Cutting benzo[c]chrysene into fragments: lower bounds in the Hubbard model

The molecule is C₂₂H₁₄, with the SMILES c1ccc2c(c1)ccc1c2ccc2ccc3ccccc3c21. Its 22 carbons, numbered in that order, have one π orbital each, and the 26 bonds are 1–2–3–4–5–6, 7–8–…–22, 1–6, 4–10, 5–7, 9–22, 13–22 and 16–21. The Hamiltonian is H = −t Σ hᵢⱼ + U Σ nᵢ↑nᵢ↓, where hᵢⱼ = Σσ (c†ᵢσ cⱼσ + h.c.) hops along a bond. Here t = 1 and U = 2, so energies are in units of t.

We bound E₀, the lowest energy of this finite lattice model with 22 π electrons, using interacting pieces of at most six atoms.

Bounds are rounded outwards (lower ones down, upper ones up), unless marked “about”. Gaps and percentages come from the printed numbers.

From above, the best determinant found gives −19.938 and a matrix-product state of bond dimension 300 gives E₀ ≤ −21.334, with a hopping energy of −29.5. For a lower bound, put xᵢ = nᵢ − 1 and qᵢ = xᵢ²/2. Since Σxᵢ = 0, the on-site terms equal 2Σqᵢ. If H is cut into pieces, E₀ is at least the sum of their lowest eigenvalues, each taken over all electron numbers N and spins S (Anderson's bound).

Start with the stars (an atom and its neighbours). Each term is shared equally among those of the 22 pieces that contain it. Like pieces share a row.

piece | how many | N, S | energy ≥
−(1/2)(h₁₂ + h₂₃) + (2/3)(q₁ + q₂ + q₃) | 4 | 3, 1/2 | −1.0513
−(1/2)(h₁₆ + h₅₆) + (2/3)(q₁ + q₆) + (1/2)q₅ | 10 | 3, 1/2 | −1.0743
−(1/2)(h₃₄ + h₄₅ + h₄,₁₀) + (2/3)q₃ + (1/2)(q₄ + q₅ + q₁₀) | 4 | 4, 1 | −1.4061
−(1/2)(h₄₅ + h₅₆ + h₅₇) + (1/2)(q₄ + q₅) + (2/3)(q₆ + q₇) | 3 | 4, 1 | −1.3877
−(1/2)(h₉,₂₂ + h₁₃,₂₂ + h₂₁,₂₂) + (1/2)(q₉ + q₁₃ + q₂₁ + q₂₂) | 1 | 4, 1 | −1.4242

So E₀ ≥ −4×1.0513 − 10×1.0743 − 4×1.4061 − 3×1.3877 − 1.4242 = −26.1599. The pieces' ground states disagree: ⟨h₃₄⟩ is 1.09 in {3, 4, 5, 10} but 1.41 in {2, 3, 4} (the trial state has 1.11), and ⟨q₉⟩ is 0.114 in {9, 13, 21, 22} but 0.220 in {8, 9, 10, 22} (the trial state has 0.197). Moving a little of a term to the piece where it contributes the higher energy raises the sum.

The next table tunes the shares, then adds a free-electron piece that spans the whole graph (its minimum is −Σ|one-electron levels|), and then lets overlapping pieces trade terms Sᵢ·Sⱼ, xᵢxⱼ and longer hops that cancel in the sum.

pieces | how many | atoms in each | equal | tuned | free piece | trades | gap/hopping energy | seconds
bonds | 26 | 2 | −42.18 | −42.16 | −28.25 | −28.25 | 23% | 2.8
stars | 22 | 3–4 | −26.16 | −24.24 | −24.10 | −24.08 | 9.3% | 6.2
connected triples | 38 | 3 | −28.92 | −27.41 | −25.09 | −25.02 | 12% | 15
hexagons | 5 | 6 | −25.84 | −25.81 | −23.79 | −23.56 | 7.5% | 10
connected sets of four | 65 | 4 | −29.32 | −24.05 | −23.87 | −22.91 | 5.3% | 94
bonds with all their neighbours | 26 | 4–6 | −26.33 | −23.90 | −23.71 | −22.30 | 3.3% | 100

For the bonds with all their neighbours, the three steps remove 49%, 4% and 28% of the equal shares' gap. The connected sets of four end above the hexagons, although the latter have up to six atoms. Without the free piece, the tuned bonds do worse than simply dropping U, which gives about −30.94.

Here is a whole certificate on the hexagons, with the shares from the column “free piece” rounded. A piece's slack is its mean in the trial state less its bound.

piece | copies | N, S | energy ≥ | slack
−(h₁₂ + h₁₆) − 0.9h₂₃ − 0.5h₃₄ − 0.2h₄₅ − 0.6h₅₆ + 2(q₁ + q₂ + q₃ + q₆) + 1.5q₄ + q₅ | 1 | 6, 0 | −3.471 | 0.266
−0.2(h₄₅ + h₉,₁₀) − 0.1h₄,₁₀ − 0.5h₅₇ − 0.8h₇₈ − 0.6h₈₉ + 0.5q₄ + q₅ + 2(q₇ + q₈) + 1.7q₉ + 0.4q₁₀ | 1 | 6, 0 | −1.738 | 0.399
−0.2(h₉,₁₀ + h₁₃,₂₂) − 0.1h₉,₂₂ − 0.5(h₁₀,₁₁ + h₁₂,₁₃) − 0.8h₁₁,₁₂ + 0.3q₉ + 1.6q₁₀ + 2(q₁₁ + q₁₂) + q₁₃ + 1.1q₂₂ | 1 | 6, 0 | −1.596 | 0.404
−0.5(h₁₃,₁₄ + h₁₅,₁₆) − 0.2(h₁₃,₂₂ + h₁₆,₂₁) − 0.8h₁₄,₁₅ − 0.1h₂₁,₂₂ + q₁₃ + q₁₆ + 2(q₁₄ + q₁₅) + 0.3q₂₁ + 0.9q₂₂ | 1 | 6, 0 | −1.685 | 0.366
−0.5(h₁₆,₁₇ + h₂₀,₂₁) − 0.2h₁₆,₂₁ − 0.9(h₁₇,₁₈ + h₁₉,₂₀) − h₁₈,₁₉ + q₁₆ + 2(q₁₇ + q₁₈ + q₁₉ + q₂₀) + 1.7q₂₁ | 1 | 6, 0 | −3.201 | 0.281
−0.1(h₂₃ + h₁₇,₁₈ + h₁₉,₂₀) − 0.5(h₃₄ + h₅₇ + h₁₀,₁₁ + h₁₂,₁₃ + h₁₃,₁₄ + h₁₅,₁₆ + h₁₆,₁₇ + h₂₀,₂₁) − 0.6(h₄₅ + h₉,₁₀ + h₁₃,₂₂ + h₁₆,₂₁) − 0.9(h₄,₁₀ + h₉,₂₂ + h₂₁,₂₂) − 0.4(h₅₆ + h₈₉) − 0.2(h₇₈ + h₁₁,₁₂ + h₁₄,₁₅) | 1 | free | −12.150 | 0.791

So E₀ ≥ −3.471 − 1.738 − 1.596 − 1.685 − 3.201 − 12.150 = −23.841. The slacks add up to 2.507, which is this certificate's gap, and 32% of that lies in the free piece. The best entry in the table of all the cuts gives −22.30 ≤ E₀ ≤ −21.334.